Sum-rule bounds on the π polarizability of 2-chlorothiophene

2-Chlorothiophene, C₄H₃ClS, is the planar ring S–C(Cl)–CH–CH–CH, numbered 1 to 5 in that order, with Cl6 on C2. The ring atoms lie on a circle in the yz plane, with z pointing from its centre to S1 and numbers increasing from +z towards +y, and outside bonds are radial. It has S1–C2 = 1.73, C2–C3 = 1.39, C3–C4 = 1.42, C4–C5 = 1.38, C5–S1 = 1.72, C2–Cl6 = 1.72 and C–H = 1.09 Å. Ĥ is the Coulomb Hamiltonian of 8 π electrons (52 more are frozen) in 6 orbitals: π₁² π₂² π₃² π₄² of Hartree–Fock (RHF) in cc-pVDZ, and the 2 virtual π combinations closest to the STO-3G space. Its rounded integrals define a finite-basis problem, not the continuum one. Energies are in Eh, with totals counted from E(RHF) = −1010.219 Eh. The Fock levels are π₁ −0.560, π₂ −0.484 (60% on Cl6), π₃ −0.354 (53% on S1), π₄ −0.326 (32% on C5), π₅ 0.198 (32% on C2) and π₆ 0.341 (39% on C4). Percentages are uncertified weights of orbitals on atoms and, below, of vectors in excitations i → a of the RHF determinant (only the largest are listed).

ψ is the lowest of 105 ¹A′ states (in Cs). An excited state n, at ω above it, has strength s = |⟨n|Z|ψ⟩|², where Z sums the electrons' coordinates. Bound α_zz = 2Σs/ω, and likewise α_yy, in atomic units, from the sums m_k = Σsωᵏ, which are expectation values in ψ, and a sharp floor under ω. Bounds are rounded outwards. Widths are taken from the printed bounds; other table entries, intermediate steps and diagnostics use unrounded values.

Z takes ψ into 104 excited ¹A′ states, as 62% π₃ → π₅ and 30% π₄ → π₆. The lowest (56% π₃ → π₅) has ω ≥ Δ = 0.289. Both ψ and Δ come from an untimed diagonalization, and are then verified. The sums are m₀ = 3.98655, m₁ = 1.71811, m₂ = 0.780271 and m₃ = 0.376700. Putting every ω at Δ gives Unsöld's α_zz ≤ 2m₀/Δ = 7.9731/0.289 ≈ 27.6. The mean is a₁ = m₁/m₀ = 0.43098, so by convexity α_zz ≥ 7.9731/0.43098 ≈ 18. With the variance b₁² = m₂/m₀ − a₁² ≈ 0.00999, the worst case is a 2×2 matrix with elements a₁, b₁ and a* that has one level at Δ. That needs a* = 0.289 + 0.00999/(0.43098 − 0.289) ≈ 0.359, so α_zz ≤ 7.9731/(0.43098 − 0.00999/0.3593) ≈ 19.8. From m₃ the true element is a₂ ≈ 0.5845, and 7.9731/(0.43098 − 0.00999/0.5845) ≈ 19.26 is a lower bound again. In general the sums through m_2k fix k Lanczos steps, and α_zz = 2m₀/(a₁ − b₁²/(a₂ − b₂²/…)). As the derivatives of 1/ω alternate in sign, this is too low when cut off after a_k (Gauss), and too high when closed by the a* that puts a pole at Δ (Radau):
k | a_k | b_k | a* | α_zz ≥ | ≤ | width/middle
1 | 0.4310 | 0.09993 | 0.3593 | 18.5 | 19.8 | 6.8%
2 | 0.5845 | 0.2643 | 0.5993 | 19.26 | 19.47 | 1.1%
3 | 0.8828 | 0.3394 | 0.6953 | 19.389 | 19.425 | 0.19%
4 | 1.147 | 0.4765 | 0.7910 | 19.4082 | 19.4160 | 0.040%
5 | 1.171 | 0.5973 | 1.229 | 19.4128 | 19.4150 | 0.011%

The 5 steps take 0.4 ms. At k = 2, Gauss puts the rounded strengths 3.207 at 0.382 and 0.779 at 0.634, and Radau 0.889 at 0.289, 2.994 at 0.458 and 0.103 at 0.868. The uncertified spectrum's main lines are 0.576 at 0.289 (56% π₃ → π₅), 1.65 at 0.386 (26% π₃ → π₅) and 0.926 at 0.485 (46% π₂ → π₅). Radau's pole at Δ gives 32% of its bound, and the real level 21% of α_zz. The upper side has 25% of the unrounded slack. The oscillator strengths sum to 2m₁ = 3.44, against 8 active electrons.

Y takes ψ into 104 excited ¹A′ states, as 70% π₄ → π₅ and 21% π₃ → π₆. The lowest (56% π₃ → π₅) has ω ≥ Δ = 0.289. Here m₀ = 3.696, so α_yy ≤ 7.392/0.289 ≈ 25.6, and then:
k | a_k | b_k | a* | α_yy ≥ | ≤ | width/middle
1 | 0.4165 | 0.07663 | 0.3351 | 17.74 | 18.53 | 4.4%
2 | 0.7212 | 0.3151 | 0.5461 | 18.10 | 18.23 | 0.72%
3 | 0.9281 | 0.3453 | 0.6011 | 18.165 | 18.187 | 0.12%

By each table's last row, the difference α_zz − α_yy lies in [1.2258, 1.2500], and its sign is settled at k = 2. At a frequency ν < 0.289, 2/ω becomes 1/(ω − ν) + 1/(ω + ν). At k = 5, the ν² coefficient of α_zz lies in [131.66, 132.07], and α_zz(ν) in:
ν | k = 1 | k = 2 | k = 5
0.087 | [19.2, 21.1] | [20.23, 20.57] | [20.4736, 20.4802]
0.17 | [21.9, 26.0] | [23.6, 24.9] | [24.400, 24.463]
0.26 | [29.0, 62.5] | [34.3, 51.9] | [41.7, 46.1]